5-state Potts model on the hcp lattice, with J₁, J₁′, J₂, J₃ and J₄

The infinite hcp lattice consists of the integer points (x, y, z) with x − y ≡ 0 mod 3 for even z and x − y ≡ 1 mod 3 for odd z, with metric R² = x² + xy + y² + 2z². Each site has one of 5 colours s, and H = Σ J δ(sᵢ, sⱼ), counting each pair once, with couplings labelled by symmetry class.

class | R² | example | pairs per site
1 | 3 | (0,0,0) to (1,1,0), Δz = 0 | 3
1′ | 3 | (0,0,0) to (1,0,1), Δz = ±1 | 3
2 | 6 | (0,0,0) to (0,2,1) | 3
3 | 8 | (0,0,0) to (0,0,2) | 1
4 | 9 | (0,0,0) to (2,1,1), Δz = ±1 | 6

Bound the ground-state energy per site, E₀, for (J₁, J₁′, J₂, J₃, J₄) = (6, −2, −2, 1, −1), (4, 4, 2, −1, −1) and (20, 3, 4, 2, 3).

With spatial averages P = ⟨δ(sᵢ, sⱼ)⟩, the energy per site is E = 3J₁P₁ + 3J₁′P₁′ + 3J₂P₂ + J₃P₃ + 6J₄P₄. An inequality that holds in every state of a small cluster can be averaged over all the cluster's symmetry images. That makes it a linear constraint on these moments in any configuration, periodic or not. Below, a, b, c, … are the values on a cluster's sites, in order, and brackets give the classes of their pairs. Each step adds a constraint that the last optimum violates, and minimizes E again. The steps were picked from a wider search, with the final certificate known.

For (6, −2, −2, 1, −1), E = 18P₁ − 6P₁′ − 6P₂ + P₃ − 6P₄. Term by term, E ≥ −18 at the moments (P₁, P₁′, P₂, P₃, P₄) = (0, 1, 1, 0, 1).
On the right triangle a (0,0,0), b (1,1,0), c (0,2,1) [ab in class 1; bc in 1′; ac in 2], weights 1, 1, −1 give ⟨Σ N²⟩ = 3 + 2P₁ − 2P₁′ − 2P₂ ≥ 1, or L₁ = 1 + P₁ − P₁′ − P₂ ≥ 0. Here N is the total weight of the sites of one colour, and 5 integers with a given sum have the least Σ N² when as equal as possible. It was −1 at the last optimum; now linear programming gives E ≥ −12 at (0, 1, 0, 0, 1).
On the triangle a (0,0,0), b (−1,2,0), c (2,1,1) [ab in 1; ac, bc in 4], weights 1, 1, −1 give ⟨Σ N²⟩ = 3 + 2P₁ − 4P₄ ≥ 1, or L₂ = 1 + P₁ − 2P₄ ≥ 0. It was −1; now E ≥ −9 at (0, 1, 0, 0, 1/2).
On (0,0,0), (1,1,0), (1,0,1) [ab in 1; ac, bc in 1′], weights 1, 1, −1 give ⟨Σ N²⟩ = 3 + 2P₁ − 4P₁′ ≥ 1, or L₃ = 1 + P₁ − 2P₁′ ≥ 0. It was −1, but (0, 1/2, 1/2, 0, 1/2) still reaches −9.
On the tetrahedron a (0,0,0), b (1,0,1), c (2,1,1), d (0,2,1) [bc, bd, cd in 1; ab in 1′; ad in 2; ac in 4], weights −1, 1, 1, 1 give ⟨Σ N²⟩ = 4 + 6P₁ − 2P₁′ − 2P₂ − 2P₄ ≥ 1+1, or L₄ = 1 + 3P₁ − P₁′ − P₂ − P₄ ≥ 0. It was −1/2; now E ≥ −6 at (0, 1/2, 1/2, 0, 0).
The certificate is E + 6 = 6L₄ + P₃, in which no term is negative. From above, a search of periodic cells suggests colour 1 where x + y − z ≡ 0 mod 3; colour 2 for 1; otherwise colour 3 (6-site cell). Per cell 0 of 18, 6 of 18, 6 of 18, 0 of 6 and 12 of 36 pairs are alike, and the moments are (0, 1/3, 1/3, 0, 1/3), so E₀ = −6.
Relative to the ordering energy (a uniformly random configuration’s energy minus this one’s), 1/5 + 6 = 31/5, the gap went 194%, 97%, 48%, 48%, 0, and dropping one constraint reopens it to 48% (L₄). The simpler choice of colour 1 where x + y + z ≡ 0 mod 2; otherwise colour 2 (4-site cell) has moments (1/3, 2/3, 0, 1, 2/3), so the certificate's nonzero terms are L₄ = 2/3 and P₃ = 1, and it lies 6·(2/3) + 1 = 5 above the lower bound.

For (4, 4, 2, −1, −1), E = 12P₁ + 12P₁′ + 6P₂ − P₃ − 6P₄. With L₁ to L₄, E ≥ −4 at (0, 0, 0, 1, 1/2).
On the regular octahedron a (0,0,0), b (1,1,0), c (−1,2,0), d (1,0,1), e (−1,1,1), f (0,2,1) [ab, ac, bc, de, df, ef in 1; ad, ae, bd, bf, ce, cf in 1′; af, be, cd in 2], unit weights give ⟨Σ N²⟩ = 6 + 12P₁ + 12P₁′ + 6P₂ ≥ 4+1+1+1+1, or L₅ = −1 + 6P₁ + 6P₁′ + 3P₂ ≥ 0. It was −1; now E ≥ −5/2 at (1/6, 0, 0, 1, 7/12).
On the tetrahedron a (0,0,0), b (−2,1,0), c (1,0,1), d (0,2,1) [ab, cd in 1; ac in 1′; ad in 2; bc, bd in 4], weights 1, −1, 1, 1 give ⟨Σ N²⟩ = 4 + 2P₁′ + 2P₂ − 4P₄ ≥ 1+1, or L₆ = 1 + P₁′ + P₂ − 2P₄ ≥ 0. It was −1/6; now E ≥ −7/3 at (1/9, 0, 1/9, 1, 5/9).
The certificate is E + 7/3 = 2L₂ + (5/3)L₅ + L₆ + P₁′ + (1 − P₃). Take colour 1 where 4x − y ≡ 0, 7 mod 18; colour 2 for 9, 16; colour 3 for 4, 15; colour 4 for 6, 13; otherwise colour 5 (12-site cell). Per cell 4 of 36, 0 of 36, 4 of 36, 12 of 12 and 40 of 72 pairs are alike, which matches the optimum, so E₀ = −7/3.
Relative to the ordering energy, 23/5 + 7/3 = 104/15, the gap went 24%, 2.4%, 0, and dropping one constraint reopens it to 9.6% (L₂), 24% (L₅) or 2.4% (L₆). For general couplings the multipliers are J₁ − 2J₂ − 2J₄ on L₂, (J₁ + J₂ + J₄)/3 on L₅, 2J₂ − J₁ − J₄ on L₆, 3J₁′ − J₁ − 4J₂ − J₄ on P₁′ and −J₃ on (1 − P₃). Varying J₄ alone, the proof holds for −6 ≤ J₄ ≤ 0. Below −6 the structure is beaten by colour 1 where x − y ≡ 0, 4 mod 9; colour 2 for 1, 6; otherwise colour 3 (6-site cell), with moments (1/3, 0, 1/3, 1, 2/3). Above 0 it is beaten by colour 1 where 2x + 3z ≡ 0 mod 6; colour 2 for 3; colour 3 for 1; colour 4 for 5; otherwise colour 5 (6-site cell), with moments (1/6, 0, 0, 1, 0).

For (20, 3, 4, 2, 3), E = 60P₁ + 9P₁′ + 12P₂ + 2P₃ + 18P₄. With L₁ to L₆, E ≥ 3/2 at (0, 1/6, 0, 0, 0).
On a (0,0,0), b (1,1,0), c (−1,2,0), d (1,0,1), e (2,1,1), f (0,2,1) [ab, ac, bc, de, df, ef in 1; ad, bd, be, bf, cf in 1′; af, cd in 2; ae, ce in 4], unit weights give ⟨Σ N²⟩ = 6 + 12P₁ + 10P₁′ + 4P₂ + 4P₄ ≥ 4+1+1+1+1, or L₇ = −1 + 6P₁ + 5P₁′ + 2P₂ + 2P₄ ≥ 0. It was −1/6; now E ≥ 9/5 at (0, 1/5, 0, 0, 0).
On a (1,0,−1), b (2,−1,0), c (0,0,0), d (2,1,1), e (0,2,1) [bc, de in 1; ab, ac in 1′; bd, ce in 2; be, cd in 4; ad, ae in a further class 5, with R² = 11], weights −1, 1, 1, 1, 1 give ⟨Σ N²⟩ = 5 + 4P₁ − 4P₁′ + 4P₂ + 4P₄ − 4P₅ ≥ 1+1+1, or 1 + 2P₁ − 2P₁′ + 2P₂ + 2P₄ − 2P₅ ≥ 0. On a (1,0,−1), b (0,2,−1), c (3,0,0), d (2,2,0), e (1,0,1), f (0,2,1) [ab, cd, ef in 1; ac, bd, ce, df in 2; ae, bf in 3; ad, bc, cf, de in 4; af, be in 5], unit weights give ⟨Σ N²⟩ = 6 + 6P₁ + 8P₂ + 4P₃ + 8P₄ + 4P₅ ≥ 4+1+1+1+1, or −1 + 3P₁ + 4P₂ + 2P₃ + 4P₄ + 2P₅ ≥ 0. Adding these two cancels P₅ and leaves L₈ = 5P₁ − 2P₁′ + 6P₂ + 2P₃ + 6P₄ ≥ 0. It was −2/5; now E ≥ 11/5 at (0, 1/5, 0, 1/5, 0).
On the tetrahedron a (0,0,0), b (2,1,1), c (0,2,1), d (1,−2,2) [bc in 1; ac in 2; ab in 4; ad in 5; bd, cd in a further class 7, with R² = 15], weights 1, 1, 1, −1 give ⟨Σ N²⟩ = 4 + 2P₁ + 2P₂ + 2P₄ − 2P₅ − 4P₇ ≥ 1+1, or 1 + P₁ + P₂ + P₄ − P₅ − 2P₇ ≥ 0. On a (1,0,−1), b (0,2,−1), c (3,0,0), d (2,2,0), e (1,0,1), f (0,2,1) [ab, cd, ef in 1; ac, bd, ce, df in 2; ae, bf in 3; ad, bc, cf, de in 4; af, be in 5], unit weights give ⟨Σ N²⟩ = 6 + 6P₁ + 8P₂ + 4P₃ + 8P₄ + 4P₅ ≥ 4+1+1+1+1, or −1 + 3P₁ + 4P₂ + 2P₃ + 4P₄ + 2P₅ ≥ 0. On the octahedron a (1,1,0), b (2,2,0), c (0,3,0), d (1,0,1), e (−1,1,1), f (0,2,1) [ab, ac, bc, de, df, ef in 1; ad, af, cf in 1′; ae, bf in 2; bd, cd, ce in 4; be in 7], unit weights give ⟨Σ N²⟩ = 6 + 12P₁ + 6P₁′ + 4P₂ + 6P₄ + 2P₇ ≥ 4+1+1+1+1, or −1 + 6P₁ + 3P₁′ + 2P₂ + 3P₄ + P₇ ≥ 0. Adding these three with weights 2, 1 and 4 cancels P₅ and P₇ and leaves L₉ = −3 + 29P₁ + 12P₁′ + 14P₂ + 2P₃ + 18P₄ ≥ 0. It was −1/5; now E ≥ 117/50 at (0, 9/50, 3/50, 0, 0).
On the tetrahedron a (0,0,0), b (2,1,1), c (−1,4,1), d (0,0,2) [ad in 3; ab, bd in 4; bc in a further class 4′, with R² = 9; ac, cd in 7], weights 1, 1, −1, 1 give ⟨Σ N²⟩ = 4 + 2P₃ + 4P₄ − 2P₄′ − 4P₇ ≥ 1+1, or 1 + P₃ + 2P₄ − P₄′ − 2P₇ ≥ 0. On a (0,2,−1), b (2,−1,0), c (0,0,0), d (3,0,0), e (1,1,0), f (0,2,1) [bc, bd, be, ce, de in 1; ae, ef in 1′; ac, cf in 2; af in 3; ab, ad, bf, df in 4; cd in 4′], unit weights give ⟨Σ N²⟩ = 6 + 10P₁ + 4P₁′ + 4P₂ + 2P₃ + 8P₄ + 2P₄′ ≥ 4+1+1+1+1, or −1 + 5P₁ + 2P₁′ + 2P₂ + P₃ + 4P₄ + P₄′ ≥ 0. On the octahedron a (1,1,0), b (2,2,0), c (0,3,0), d (1,0,1), e (−1,1,1), f (0,2,1) [ab, ac, bc, de, df, ef in 1; ad, af, cf in 1′; ae, bf in 2; bd, cd, ce in 4; be in 7], unit weights give ⟨Σ N²⟩ = 6 + 12P₁ + 6P₁′ + 4P₂ + 6P₄ + 2P₇ ≥ 4+1+1+1+1, or −1 + 6P₁ + 3P₁′ + 2P₂ + 3P₄ + P₇ ≥ 0. Adding these three with weights 1, 1 and 2 cancels P₄′ and P₇ and leaves L₁₀ = −2 + 17P₁ + 8P₁′ + 6P₂ + 2P₃ + 12P₄ ≥ 0. It was −1/5; now E ≥ 47/20 at (0, 1/5, 1/40, 1/8, 0).
The certificate is E − 47/20 = (1/5)L₈ + (3/4)L₉ + (1/20)L₁₀ + (182/5)P₁ + (27/10)P₄. Take colour 1 at (−3,0,0), (0,0,0), (2,1,1), (2,4,1), (2,7,1), (−2,0,3); colour 2 at (0,3,0), (0,6,0), (0,9,0), (0,2,1), (1,0,3), (0,0,4); colour 3 at (1,7,0), (1,0,1), (1,3,1), (1,6,1), (−3,0,2), (0,0,2); colour 4 at (−2,1,0), (1,1,0), (1,4,0), (−5,0,1), (−2,0,1), (0,5,1), (0,8,1); otherwise colour 5, with periods (3,−3,0), (1,1,2), (6,6,−4) (32-site cell). Per cell 0 of 96, 14 of 96, 4 of 96, 0 of 32 and 26 of 192 pairs are alike, and the moments are (0, 7/48, 1/24, 0, 13/96), so 47/20 ≤ E₀ ≤ 17/4. The gap, (1/5)·(37/48) + (3/4)·(85/48) + (1/20)·(25/24) + (27/10)·(13/96) = 19/10, comes from L₈ = 37/48, L₉ = 85/48, L₁₀ = 25/24 and P₄ = 13/96. The search did not close it.
Relative to the ordering energy, 101/5 − 17/4 = 319/20, the gap went 17%, 15%, 13%, 12%, 12%, and dropping one constraint widens it to 13% (L₈) or 13% (L₉). Dropping another loses only 0.063% (L₁₀) of that energy. The simpler choice of colour 1 where 2x − z ≡ 0 mod 6; colour 2 for 3; colour 3 for 2; colour 4 for 5; otherwise colour 5 (6-site cell) has moments (0, 1/9, 1/9, 0, 1/9), so the certificate's nonzero terms are L₈ = 10/9, L₉ = 17/9, L₁₀ = 8/9 and P₄ = 1/9, and it lies (1/5)·(10/9) + (3/4)·(17/9) + (1/20)·(8/9) + (27/10)·(1/9) = 119/60 above the lower bound.

The searches whose results were kept took 6 s.